Certifying the spin gap of hexadecaoctaene in the Hubbard model

The molecule is C₁₆H₁₈, with the SMILES C=CC=CC=CC=CC=CC=CC=CC=C. Its 16 carbons, numbered in that order, have one π orbital each, and the 15 bonds are 1–2–…–16. The Hamiltonian is H = −Σ tᵢⱼhᵢⱼ + U Σ nᵢ↑nᵢ↓, where hᵢⱼ = Σσ (c†ᵢσ cⱼσ + h.c.) hops along a bond. The hopping tᵢⱼ is 0.9 on 2–3, 4–5, 6–7, 8–9, 10–11, 12–13 and 14–15, and 1.1 on the other bonds, with U = 1.5.

For 16 π electrons in this finite lattice model, E(M) is the lowest energy with Sᶻ = M, that is, with total spin at least M. Is the ground state a singlet, and by what margin?

Bounds are rounded outwards (lower ones down, upper ones up). Gaps and percentages come from the rounded numbers.

The Hückel levels are ±1.967, ±1.868, ±1.707, ±1.491, ±1.228, ±0.929, ±0.614 and ±0.327, so 16 free electrons close a shell below a gap of 0.654. Atoms 1, 3, 5, 7, 9, 11, 13 and 15 form one sublattice, against eight in the other, so Lieb's theorem gives S = 0, but not the size of the gap.

Free electrons have −20.26 at M = 0 and −19.61 at M = 1. With the interaction, matrix-product states of bond dimension 200 give E(0) ≤ −14.996 and E(1) ≤ −14.402.

The trial states suggest Δ = E(1) − E(0) ≈ 0.594, but a positive lower bound on Δ needs a lower bound on E(1) above −14.996. We minimize ⟨H⟩ over moments for which ⟨A†B⟩ is a positive semidefinite matrix, and verify the dual solution in interval arithmetic. The sector enters as ⟨A†Z⟩ = 0 for Z = Σnᵢ − 16 and, for M = 1, the total Sᶻ − 1. Moments are averaged over particle–hole conjugation and the twofold symmetry of H. Rung 0 draws A and B from 1, cᵢσ, nᵢ, nᵢ↑nᵢ↓, cᵢ↑cᵢ↓ and the spins Sᵢ, and each later rung adds a family, all together with adjoints, spin-rotated images and i ↔ j.

rung | added | moments | seconds | E(0) ≥ | E(1) ≥ | Δ ≥ | Δ ≤
0 | – | 300 and 520 | 0.4 | −20.263 | −19.608 | −4.612 | 5.861
1 | nᵢ↓cᵢ↑ on the 16 atoms | 392 and 704 | 0.6 | −15.392 | −14.968 | 0.028 | 0.990
2 | Sᶻᵢcⱼ↑ + S⁻ᵢcⱼ↓ on the 15 bonds | 707 and 1348 | 2.9 | −15.173 | −14.686 | 0.310 | 0.771
3 | Sᶻᵢcₖ↑ + S⁻ᵢcₖ↓ on the 14 pairs i, k two bonds apart | 1184 and 2314 | 12 | −15.101 | −14.622 | 0.374 | 0.699
4 | nᵢcⱼ↑ on the 15 bonds | 1837 and 3653 | 40 | −15.085 | −14.586 | 0.410 | 0.683

Rung 1 is the first to prove Δ > 0, and the last bracket is 46% as wide as the expected gap. So the ground state is a singlet, and these bounds put every other spin at least 0.410 higher. The differences of each rung's two lower bounds, 0.424, 0.487, 0.479 and 0.499 from rung 1 on, are only estimates. At rung 2, a rotation-invariant mixture with only ⟨S²⟩ ≥ 2 has 707 moments and gives E(1) ≥ −15.173, a loss of 0.487.

Some uncertified moments at rung 4, beside the symmetry-averaged trial states', are:

moment | M = 0, optimum | M = 0, trial | M = 1, optimum | M = 1, trial
⟨Sᶻ₁⟩ | 0.000 | 0.000 | 0.092 | 0.081
⟨Sᶻ₂⟩ | 0.000 | 0.000 | −0.007 | −0.016
⟨Sᶻ₃⟩ | 0.000 | 0.000 | 0.101 | 0.108
⟨Sᶻ₄⟩ | 0.000 | 0.000 | 0.016 | −0.003
⟨Sᶻ₅⟩ | 0.000 | 0.000 | 0.097 | 0.120
⟨Sᶻ₆⟩ | 0.000 | 0.000 | 0.047 | 0.030
⟨Sᶻ₇⟩ | 0.000 | 0.000 | 0.085 | 0.107
⟨Sᶻ₈⟩ | 0.000 | 0.000 | 0.069 | 0.073
⟨h₁₂⟩ | 1.726 | 1.748 | 1.627 | 1.680
⟨h₂₃⟩ | 0.797 | 0.767 | 0.905 | 0.854
⟨h₃₄⟩ | 1.585 | 1.619 | 1.399 | 1.444
⟨h₄₅⟩ | 0.863 | 0.819 | 1.034 | 1.019
⟨h₅₆⟩ | 1.552 | 1.597 | 1.315 | 1.305
⟨h₆₇⟩ | 0.882 | 0.832 | 1.084 | 1.130
⟨h₇₈⟩ | 1.543 | 1.591 | 1.284 | 1.223
⟨h₈₉⟩ | 0.885 | 0.834 | 1.097 | 1.171

For other values of U the first rungs give these lower bounds on Δ.

U | E(0) ≤ | E(1) ≤ | difference | rung 1 | rung 2 | rung 3
1 | −16.587 | −15.981 | 0.606 | 0.284 | 0.438 | 0.485
2 | −13.570 | −12.989 | 0.581 | −0.213 | 0.190 | 0.270
4 | −9.370 | −8.891 | 0.479 | −0.826 | −0.165 | 0.007
8 | −5.413 | −5.114 | 0.299 | −0.912 | −0.310 | −0.060
16 | −2.834 | −2.674 | 0.160 | −0.572 | −0.219 | −0.020